Squares of differential operators for a quartic dispersion

(a) On the line, with p = −i d/dx, let H = p⁴ + (1/2)px²p + 3p² + 2x². Enclose E₀, the infimum of ⟨H⟩.
(b) As in (a), with H = p⁴ + (1/2)px²p + 3p² + 3x².
(c) As in (a), with H = p⁴ + (1/2)px²p + 3p² + 4x².

Bounds are rounded outwards (lower ones down, upper ones up). Gaps and percentages come from the rounded numbers as printed.

(a) H is real, so take ψ real. Products are reduced by parts: ∫fψψ′ = −½∫f′ψ², ∫fψ′ψ″ = −½∫f′ψ′² and ∫fψψ″ = ∫(½f″ψ² − fψ′²).

The squares
  ‖ψ″ + (1/3)ψ‖² = ⟨p⁴ − (2/3)p² + 1/9⟩
  (1/2)‖xψ′‖² = ⟨(1/2)px²p⟩
  (11/3)‖ψ′ + (8/11)xψ‖² = ⟨(11/3)p² + (64/33)x² − 8/3⟩
  (2/33)‖xψ‖² = ⟨(2/33)x²⟩
add up to ⟨H − 23/9⟩, so E₀ ≥ 23/9 > 2.5555.

Mixing xψ′ into the squares does better:
  ‖ψ″ + (11/16)xψ′ + (5/8)ψ‖² = ⟨p⁴ + (121/256)px²p − (31/16)p² − 5/128⟩
  (7/256)‖xψ′ + (2/7)ψ‖² = ⟨(7/256)px²p − 5/896⟩
  (79/16)‖ψ′ + (50/79)xψ‖² = ⟨(79/16)p² + (625/316)x² − 25/8⟩
  (7/316)‖xψ‖² = ⟨(7/316)x²⟩
These add up to ⟨H − 355/112⟩, so E₀ ≥ 355/112 > 3.1696.

The state e^(−x²/3) has ⟨p⁴⟩ = 1/3, ⟨px²p⟩ = 3/4, ⟨p²⟩ = 1/3 and ⟨x²⟩ = 3/4, so E₀ ≤ 1/3 + 3/8 + 1 + 3/2 = 77/24 < 3.2084.

So 3.1696 ≤ E₀ ≤ 3.2084, a gap of 1.3% of the height above the least value of H's Weyl symbol (2.95). Numerically (uncertified) E₀ ≈ 3.20432. On the same scale the lower bounds 2.5555 and 3.1696 miss it by 22% and 1.2%, and the upper by 0.14%.

(b) The squares
  ‖ψ″ + (1/2)ψ‖² = ⟨p⁴ − p² + 1/4⟩
  (1/2)‖xψ′‖² = ⟨(1/2)px²p⟩
  4‖ψ′ + (27/32)xψ‖² = ⟨4p² + (729/256)x² − 27/8⟩
  (39/256)‖xψ‖² = ⟨(39/256)x²⟩
add up to ⟨H − 25/8⟩, so E₀ ≥ 25/8 = 3.125.

Mixing xψ′ into the squares does better:
  ‖ψ″ + (2/3)xψ′ + (2/3)ψ‖² = ⟨p⁴ + (4/9)px²p − 2p²⟩
  (1/18)‖xψ′ + ψ‖² = ⟨(1/18)px²p⟩
  5‖ψ′ + (23/30)xψ‖² = ⟨5p² + (529/180)x² − 23/6⟩
  (11/180)‖xψ‖² = ⟨(11/180)x²⟩
These add up to ⟨H − 23/6⟩, so E₀ ≥ 23/6 > 3.8333.

The state e^(−3x²/8) has ⟨p⁴⟩ = 27/64, ⟨px²p⟩ = 3/4, ⟨p²⟩ = 3/8 and ⟨x²⟩ = 2/3, so E₀ ≤ 27/64 + 3/8 + 9/8 + 2 = 251/64 < 3.9219.

So 3.8333 ≤ E₀ ≤ 3.9219, a gap of 2.4% of the height above the least value of H's Weyl symbol (3.67). Numerically (uncertified) E₀ ≈ 3.92161. On the same scale the lower bounds 3.1250 and 3.8333 miss it by 22% and 2.4%, and the upper by 0.0079%.

(c) The squares
  ‖ψ″ + (1/2)ψ‖² = ⟨p⁴ − p² + 1/4⟩
  (1/2)‖xψ′‖² = ⟨(1/2)px²p⟩
  4‖ψ′ + xψ‖² = ⟨4p² + 4x² − 4⟩
add up to ⟨H − 15/4⟩, so E₀ ≥ 15/4 = 3.75.

Mixing xψ′ into the squares does better:
  ‖ψ″ + (5/8)xψ′ + (7/8)ψ‖² = ⟨p⁴ + (25/64)px²p − (19/8)p² + 7/32⟩
  (7/64)‖xψ′ + (5/7)ψ‖² = ⟨(7/64)px²p − 5/224⟩
  (43/8)‖ψ′ + (37/43)xψ‖² = ⟨(43/8)p² + (1369/344)x² − 37/8⟩
  (7/344)‖xψ‖² = ⟨(7/344)x²⟩
These add up to ⟨H − 31/7⟩, so E₀ ≥ 31/7 > 4.428.

The state e^(−2x²/5) has ⟨p⁴⟩ = 12/25, ⟨px²p⟩ = 3/4, ⟨p²⟩ = 2/5 and ⟨x²⟩ = 5/8, so E₀ ≤ 12/25 + 3/8 + 6/5 + 5/2 = 911/200 = 4.555.

So 4.428 ≤ E₀ ≤ 4.555, a gap of 3.0% of the height above the least value of H's Weyl symbol (4.29). Numerically (uncertified) E₀ ≈ 4.5434. On the same scale the lower bounds 3.750 and 4.428 miss it by 18% and 2.7%, and the upper by 0.27%.